Weighted clusters for a compass–Heisenberg-type model on a partly bond-decorated star lattice, K = (1, 1, 1), J = −0.2

Spins 1/2 with Pauli matrices σ = (X, Y, Z) sit on the infinite star lattice with an extra site on each bond of one kind. Its 2D cell has twelve sites (A1 to A6, B1 to B6), and A4(−1,1) is A4 shifted by (−1,1) cells. Each cell's 15 bonds form three symmetry classes:
class 1, K₁ = 1: x-bonds A1–B1, A2–B2, A3–B5, A4–B3, A5–B4, A6–B6 (making dimers)
class 2, K₂ = 1: y-bonds A1–B4, A3–B1, A5–B5; z-bonds A2–B3, A4–B6, A6–B2 (making dimers)
class 3, K₃ = 1: x-bonds A1–A2, A3–A4(−1,1), A5–A6(0,1) (original bonds, making dimers)
H = Σ K σᵞᵢσᵞⱼ + J Σ σᵢ·σⱼ counts each bond once, with J = −0.2. Here γ is the bond's own axis. Bound the ground-state energy per site, e.

Bounds are rounded outwards (lower ones down, upper ones up). Gaps and percentages come from the printed numbers.

Let k₁, k₂, k₃ be the means of ⟨σᵞσᵞ⟩ over each class and c₁, c₂, c₃ those of ⟨σ·σ⟩ over each class. Then e = 0.5 k₁ + 0.5 k₂ + 0.25 k₃ − 0.1 c₁ − 0.1 c₂ − 0.05 c₃. A symmetry that permutes the bonds' axes permutes X, Y and Z with them, by a rotation that includes time reversal if the permutation is odd. One bond is diagonal in Bell states, with levels −0.4, −1.2, 0.8, 0.8. Term by term, e ≥ −(5/4) × 1.2 = −1.5000.

Any state bounds e from above. These repeat a unit along the given cell vectors, perhaps with commuting or disjoint gates on top, so that interval arithmetic can evaluate them on the infinite lattice.
optimized unit | repeated by | e ≤
twelve unentangled spins | (1,0) (0,1) | −0.6333
twelve spins with 15 commuting gates exp(−iθSᶻSᶻ), one a bond, in local axes | (1,0) (0,1) | −0.7552
one 12-site cluster | (1,0) (0,1) | −0.7707
one 12-site cluster joined by two 4-site gates | (1,0) (0,1) | −0.7790

For Anderson's cluster bound, spread one cell's total couplings, 6 for k₁, 6 for k₂, 3 for k₃, −1.2 for c₁, −1.2 for c₂ and −0.6 for c₃, over the matching terms in a cluster, to make an operator W. Averaged over its symmetry copies, ⟨W⟩ = 12e in the ground state, so e ≥ λ/12 for its lowest eigenvalue λ. The weights can be tuned, and other terms added with weights that cancel over equivalent places, since neither changes that average. These are five of 36 clusters tried with tuned weights, each the best trade-off of bound and simplicity in its size range, except IV, picked as a weaker contrast:
I, A1 with its three neighbours and two further sites: A1, B4, B1, A2, A3, A5
II, B1 with its two neighbours and five further sites: B1, A3, A1, B5, B4, A4(−1,1), A2, A5
III, a hexagon with its three neighbours: A1, B1, A3, B5, A5, B4, A2, A6(0,1), A4(−1,1)
IV, a class-3 bond with its four neighbours and four further sites: A1, A2, B1, B2, B3, B4, A3, A6, A4, A5
V, a hexagon with its three neighbours and three further sites: A1, B1, A3, B5, A5, B4, A2, A6(0,1), A4(−1,1), B2, B6(0,1), B3(−1,1)

The table has certified lower bounds on e, with the number of free weights in brackets. The gap is from a row's best bound to the best trial state's energy, relative to that energy's magnitude, 0.7790.
cluster | sites | bonds by class | equal weights | tuned weights | added pair terms | added four-site terms | gap | seconds
I | 6 | 2+2+1 | −1.0130 | −0.9026 (4) | −0.8361 (18) | −0.8290 (39) | 6.4% | 0.2
II | 8 | 3+3+2 | −0.8393 | −0.8172 (10) | −0.8095 (54) | not run | 3.9% | 0.5
III | 9 | 3+3+3 | −0.8058 | none free | −0.8056 (1) | not run | 3.4% | 0.1
IV | 10 | 4+4+1 | −0.9863 | −0.8661 (4) | −0.8079 (17) | not run | 3.7% | 0.9
V | 12 | 6+3+3 | −0.9629 | −0.8048 (2) | −0.7977 (9) | not run | 2.4% | 5
On V, tuned weights close 86% of the gap from −0.9629 and added pair terms 3.9%. The 9 sites of III beat the 10 of IV by 0.0023.

Number the sites of III from 1 to 9. Equal weights put 2 for k₁ on 1–2, 3–4, 5–6; 2 for k₂ on 1–6, 2–3, 4–5; 1 for k₃ on 1–7, 3–9, 5–8; −0.4 for c₁ on 1–2, 3–4, 5–6; −0.4 for c₂ on 1–6, 2–3, 4–5; −0.2 for c₃ on 1–7, 3–9, 5–8. Interval Cholesky factorization proves W ≥ −9.6688, so e ≥ −0.8058.

The best lower bound is the table's entry for V with added pair terms, whose certificate isn't printed. So −0.7977 ≤ e ≤ −0.7790, which is 0.1457 to 0.1644 below the unentangled state's −0.6333. Diagonalizing 12 sites with periods (1,0) (0,1) gives an uncertified −0.7873.
uncertified mean | optimum of cluster V | best trial state | difference × coefficient in e
k₁ | −0.7526 | −0.8481 | −0.0478
k₂ | −0.4105 | −0.3474 | 0.0316
k₃ | −0.6930 | −0.7082 | −0.0038
c₁ | 0.1813 | 0.0930 | 0.0088
c₂ | 0.2801 | 0.1148 | 0.0165
c₃ | −0.0662 | −0.3306 | 0.0132
The last column adds up to 0.0185, which differs from cluster V's gap of 0.0187 owing to rounding.

Reusing cluster III, without added terms, at other values of J gives these bounds, beside some of its uncertified means:
J | e ≥ | c₁ | c₂ | c₃
−0.8 | −1.2621 | 0.81 | 0.78 | 0.84
−0.6 | −1.0703 | 0.72 | 0.71 | 0.75
−0.4 | −0.9057 | 0.57 | 0.59 | 0.57
0 | −0.8517 | −0.84 | −0.53 | −0.90
0.2 | −1.2064 | −1.42 | −1.77 | −1.11
0.6 | −1.9798 | −1.60 | −1.73 | −1.19
Used as a trial state at another J, the original ground state has energy e + (0.5 c₁ + 0.5 c₂ + 0.25 c₃)(J + 0.2), which can't be below that row's bound. Since e ≤ −0.7790, J = 0 gives 0.5 c₁ + 0.5 c₂ + 0.25 c₃ ≥ (−0.8517 + 0.7790)/0.2 ≥ −0.364 and J = −0.4 gives 0.5 c₁ + 0.5 c₂ + 0.25 c₃ ≤ (−0.9057 + 0.7790)/(−0.2) ≤ 0.634.